Weighted clusters for the spin-1/2 ring-exchange model on the J₁–J₂ triangular lattice, J = (1, 0.2), K = −0.2

Spins 1/2 sit on the infinite J₁–J₂ triangular lattice. Its 2D cell has one site (A), and A(1,0) is A shifted by (1,0) cells. Each cell's six bonds form two symmetry classes:
class 1, J₁ = 1: A–A(1,0), A–A(0,1), A–A(1,−1) (first neighbours, making a connected net)
class 2, J₂ = 0.2: A–A(1,1), A–A(2,−1), A–A(1,−2) (second neighbours, making separate nets)
H = Σ J Sᵢ·Sⱼ + K Σ R counts each bond once, with K = −0.2 and ħ = 1. Each cell has a term R on the rings A–A(0,1)–A(1,0)–A(1,−1), A–A(0,1)–A(1,1)–A(1,0) and A–A(1,−1)–A(2,−1)–A(1,0). It is the cyclic permutation of the four spins plus its inverse. Bound the ground-state energy per site, e.

Bounds are rounded outwards (lower ones down, upper ones up), and a tiny safety margin can shift even round values. Gaps and percentages come from the printed numbers.

Let c₁, c₂ be the means of ⟨S·S⟩ over each class and r that of ⟨R⟩ over the rings. Then e = 3c₁ + 0.6 c₂ − 0.6 r. One bond has S·S = −3/4, 1/4 at total spin 0, 1, with levels −0.75, 0.25 in class 1; −0.15, 0.05 in class 2. R lies between −2 and 2. Term by term, e ≥ −3 × 0.75 − 3 × 0.15 − 3 × 0.4 = −3.9000.

Any state bounds e from above. These repeat a unit along the given cell vectors, perhaps with commuting or disjoint gates on top, so that interval arithmetic can evaluate them on the infinite lattice.
optimized unit | repeated by | e ≤
one unentangled spin | (1,0) (0,1) | −0.3 + 10⁻⁶
one 16-site cluster | (3,2) (2,−4) | −0.5250
one 16-site cluster joined by three 4-site gates | (3,2) (2,−4) | −0.5339

For Anderson's cluster bound, spread one cell's total couplings, 3 for c₁, 0.6 for c₂ and −0.6 for r, over the matching terms in a cluster, to make an operator W. Averaged over its symmetry copies, ⟨W⟩ = e in the ground state, so e ≥ λ for its lowest eigenvalue λ. The weights can be tuned, and other terms added with weights that cancel over equivalent places, since neither changes that average. These are six of 46 clusters tried with tuned weights, each the best trade-off of bound and simplicity in its size range, except V, picked as a weaker contrast:
I, A with five of its twelve neighbours: A, A(−1,0), A(0,−1), A(−1,1), A(0,1), A(1,−1)
II, a class-1 triangle with five of its 18 neighbours: A, A(1,0), A(0,1), A(−1,1), A(1,1), A(1,−1), A(2,0), A(2,−1)
III, A with ten of its twelve neighbours: A, A(−1,0), A(0,−1), A(−1,1), A(1,0), A(0,1), A(1,−1), A(−1,−1), A(−2,1), A(1,−2), A(−1,2)
IV, A with its twelve neighbours: A, A(1,0), A(−1,0), A(0,1), A(0,−1), A(1,−1), A(−1,1), A(1,1), A(−1,−1), A(2,−1), A(−2,1), A(1,−2), A(−1,2)
V, a tetrahedron with nine of its 21 neighbours: A, A(1,0), A(0,−1), A(−1,1), A(2,0), A(0,−2), A(−2,2), A(1,1), A(−1,−1), A(2,−1), A(−2,1), A(1,−2), A(−1,2)
VI, a tetrahedron with twelve of its 20 neighbours: A, A(1,0), A(0,1), A(1,1), A(2,−1), A(−1,2), A(−1,−1), A(2,2), A(2,0), A(1,−1), A(−1,1), A(0,2), A(−1,0), A(0,−1), A(2,1), A(1,2)

The table has certified lower bounds on e, with the number of free weights in brackets. The gap is from a row's best bound to the best trial state's energy, relative to 0.3839, that state's depth below the infinite-temperature energy −0.15.
cluster | sites | bonds by class | equal weights | tuned weights | added pair terms | added four-site terms | gap | seconds
I | 6 | 9+4 | −1.2916 | −0.9355 (7) | none free | −0.8464 (18) | 81% | <0.1
II | 8 | 14+7 | −1.0981 | −0.8011 (13) | −0.7795 (15) | −0.7328 (78) | 52% | 0.2
III | 11 | 20+13 | −0.8808 | −0.7427 (22) | −0.7321 (30) | not run | 52% | 1
IV | 13 | 24+18 | −0.7602 | −0.7048 (5) | −0.7044 (6) | −0.6821 (52) | 39% | 5
V | 13 | 18+15 | −2.0596 | −1.0576 (6) | −1.0182 (10) | −0.9887 (83) | 118% | 15
VI | 16 | 33+21 | −0.8798 | −0.6964 (21) | −0.6840 (35) | not run | 39% | 38
On IV, tuned weights close 24% of the gap from −0.7602, added pair terms 0.18% and added four-site terms 9.9%. The 11 sites of III beat the 13 of V by 0.2566.

Number the sites of IV from 1 to 13. Each row's terms share its weight evenly.
for | terms | equal weight | mean in a ground state of that W | tuned weight
c₁ | 1–2, 1–3, 1–4, 1–5, 1–6, 1–7 | 0.75 | −0.215 | 2.079
c₁ | 2–4, 2–6, 3–5, 3–7, 4–7, 5–6 | 0.75 | 0.130 | 0.636
c₁ | 2–8, 2–10, 3–9, 3–11, 4–8, 4–13, 5–9, 5–12, 6–10, 6–12, 7–11, 7–13 | 1.5 | −0.406 | 0.285
c₂ | 1–8, 1–9, 1–10, 1–11, 1–12, 1–13 | 0.2 | 0.091 | 0.095
c₂ | 2–5, 2–7, 3–4, 3–6, 4–6, 5–7 | 0.2 | 0.028 | 0.428
c₂ | 8–10, 8–13, 9–11, 9–12, 10–12, 11–13 | 0.2 | 0.128 | 0.077
r | 1–4–2–6, 3–5–6–1, 3–7–1–5, 3–7–4–1, 5–1–2–6, 7–1–2–4 | −0.3 | −0.268 | −0.262
r | 1–4–8–2, 1–6–10–2, 5–1–6–12, 7–13–4–1, 9–3–1–5, 11–3–1–7 | −0.3 | 0.726 | −0.338
Equal weights let c₁ be −0.406 on 2–8 but 0.130 on the equivalent 2–4. Tuning gives these two terms the weights 0.024 and 0.11, and both means become −0.193 in a mixture of the tuned W's lowest states. For total Sᶻ = 1/2, 3/2, 5/2, 7/2, 9/2, W's lowest levels are −0.7048, −0.7048, −0.7047, −0.5730, −0.4529, and no other sector goes below the least of them. With these rounded weights, interval Cholesky factorization proves W ≥ −0.7048, so e ≥ −0.7048.

That optimum still tells apart operators that the lattice makes equivalent. Added terms equalize the set below.
added terms | mean beforehand | weight
S·S on 2–3, 4–5, 6–7 | −0.029 | 0.0541
S·S on 2–12, 2–13, 3–12, 3–13, 4–10, 4–11, 5–10, 5–11, 6–8, 6–9, 7–8, 7–9 | −0.043 | −0.0541
The eight earlier weights are now 2.1622, 0.5836, 0.2542, 0.075, 0.4485, 0.0765, −0.276, −0.324. With this rounding, W ≥ −0.7044, so e ≥ −0.7044, a gain of 0.0004.

The best lower bound is the table's entry for IV with added four-site terms, whose certificate isn't printed. So −0.6821 ≤ e ≤ −0.5339, which is 0.2339 to 0.3821 below the unentangled state's −0.3. Diagonalizing 18 sites with periods (5,−3) (1,3) gives an uncertified −0.6184.
uncertified mean | optimum of cluster IV | best trial state | difference × coefficient in e
c₁ | −0.1908 | −0.1643 | 0.0795
c₂ | 0.1114 | 0.0611 | −0.0302
r | 0.2941 | 0.1295 | 0.0988
The last column adds up to 0.1481, which differs from cluster IV's gap of 0.1482 owing to rounding.

Retuning cluster IV, without added terms, at other values of K gives these bounds, beside its uncertified means:
K | e ≥ | c₁ | c₂ | r
−0.8 | −3.9001 | 0.25 | 0.25 | 2.00
−0.6 | −2.7001 | 0.25 | 0.25 | 2.00
−0.4 | −1.5001 | 0.25 | 0.25 | 2.00
0 | −0.5558 | −0.19 | 0.01 | 0.10
0.2 | −0.9878 | −0.13 | −0.04 | −0.98
0.6 | −2.1740 | −0.12 | −0.04 | −0.99
Used as a trial state at another K, the original ground state has energy e + (3r)(K + 0.2), which can't be below that row's bound. Since e ≤ −0.5339, K = 0 gives r ≥ (−0.5558 + 0.5339)/0.6 ≥ −0.037 and K = −0.4 gives r ≤ (−1.5001 + 0.5339)/(−0.6) ≤ 1.611.